An organic radical with 10 nuclei, in a field

An electron spin 1/2 has H = 200 Sᶻ + Σ A S·I (model values, MHz) with 1 × ¹⁴N (I = 1, A = 60) and 9 × ¹H (I = 1/2, A = 4). Bound the lowest energy E at M = Sᶻ + Σ Iᶻ = −4, 0 and 3.

Bounds are rounded outwards (lower ones down, upper ones up), and the pieces' minima and the coefficients in Hψ/ψ are rounded down. Gains and percentages come from the printed bounds.

A star of bonds has no sign problem, so by Perron–Frobenius each group's total spin K is maximal in the lowest state, K = (1, 9/2). Give each a piece A S·K + βSᶻ − μm, with m = Sᶻ + Kᶻ. These sum to H − μM if Σβ = 200 + μ, and then E ≥ μM + the sum of their minima. Their lower Breit–Rabi levels are −A/4 − μm − ½√(A²(K+½)² + 2Aβm + β²), or AK/2 ± β/2 − μm in the stretched states m = ±(K+½). With μ = 0, β = (186, 14) gives E ≥ −131.035 − 17.156 = −148.191 at every M.

Barta's bound is E ≥ min Hψ/ψ for any ψ > 0, with the off-diagonal elements made negative. View a group as 2K qubits with n up, and take ψ = Π zⁿ. To the diagonal energy, flip-flops add −Σ|A|z(2K − n)/2 with the electron up, and −Σ|A|n/(2z) with it down.

M = −4. The basis state Sᶻ = −1/2, Kᶻ = (1, −9/2) gives E ≤ −(200 + 60×1 − 4×9/2)/2 = −121. With μ = −27 the minima are:
  A = 60, β = 180.6, at m = 1/2: −15 + 13.5 − ½√(90² + 10836 + 180.6²) ≥ −115.026
  A = 4, β = −7.6, at m = −4: −1 − 108 − ½√(20² + 243.2 + 7.6²) ≥ −122.238
So E ≥ −115.026 − 122.238 + 108 = −129.264. With z = (3.35, 0.0541), Hψ/ψ is at least:
  electron up, Σn = 1: −140.974 + 130.5n₁ + 2.108n₂, least at (0, 1): −138.866
  electron down, Σn = 2: −61 − 38.956n₁ − 38.969n₂, least at (0, 2): −138.938
So E ≥ −138.938 by Barta. Diagonalizing 5 states certifies [−129.2237, −129.2236], with ⟨Kᶻ⟩ ≈ (0.96, −4.50).

M = 0. The basis state Sᶻ = −1/2, Kᶻ = (1, −1/2) gives E ≤ −(200 + 60×1 − 4×1/2)/2 = −129. With μ = −2 the minima are:
  A = 60, β = 152, at m = 1/2: −15 + 1 − ½√(90² + 9120 + 152²) ≥ −114.405
  A = 4, β = 46, at m = −1: −1 − 2 − ½√(20² − 368 + 46²) ≥ −26.174
So E ≥ −114.405 − 26.174 = −140.579. With z = (3.2, 3.2), Hψ/ψ is at least:
  electron up, Σn = 5: −188.6 + 126n₁ + 8.4n₂, least at (0, 5): −146.6
  electron down, Σn = 6: −61 − 39.375n₁ − 2.625n₂, least at (2, 4): −150.25
So E ≥ −150.25 by Barta. Diagonalizing 6 states certifies [−137.1069, −137.1068], with ⟨Kᶻ⟩ ≈ (0.96, −0.50).

M = 3. The basis state Sᶻ = −1/2, Kᶻ = (1, 5/2) gives E ≤ −(200 + 60×1 + 4×5/2)/2 = −135. With μ = −1.4 the minima are:
  A = 60, β = 167, at m = 1/2: −15 + 0.7 − ½√(90² + 10020 + 167²) ≥ −121.549
  A = 4, β = 31.6, at m = 3: −1 + 4.2 − ½√(20² + 758.4 + 31.6²) ≥ −20.022
So E ≥ −121.549 − 20.022 − 4.2 = −145.771. With z = (3.5, 9.3), Hψ/ψ is at least:
  electron up, Σn = 8: −316.4 + 135n₁ + 20.6n₂, least at (0, 8): −151.6
  electron down, Σn = 9: −61 − 38.572n₁ − 2.216n₂, least at (2, 7): −153.656
So E ≥ −153.656 by Barta. Diagonalizing 6 states certifies [−142.6425, −142.6424], with ⟨Kᶻ⟩ ≈ (0.97, 2.50).

Each bound's distance from the upper end of E's enclosure, relative to that end's gain below the basis state. The last two bounds optimize a log ψ that is quadratic in the n's:
M | gain | pieces | Barta | quadratic, lower | quadratic, upper
−4 | 8.2236 | 0.49% | 118% | −129.2237 (<0.01%) | −129.2236 (<0.01%)
0 | 8.1068 | 43% | 162% | −137.68 (7.1%) | −137.1066 (<0.01%)
3 | 7.6424 | 41% | 144% | −143.01 (4.8%) | −142.6423 (<0.01%)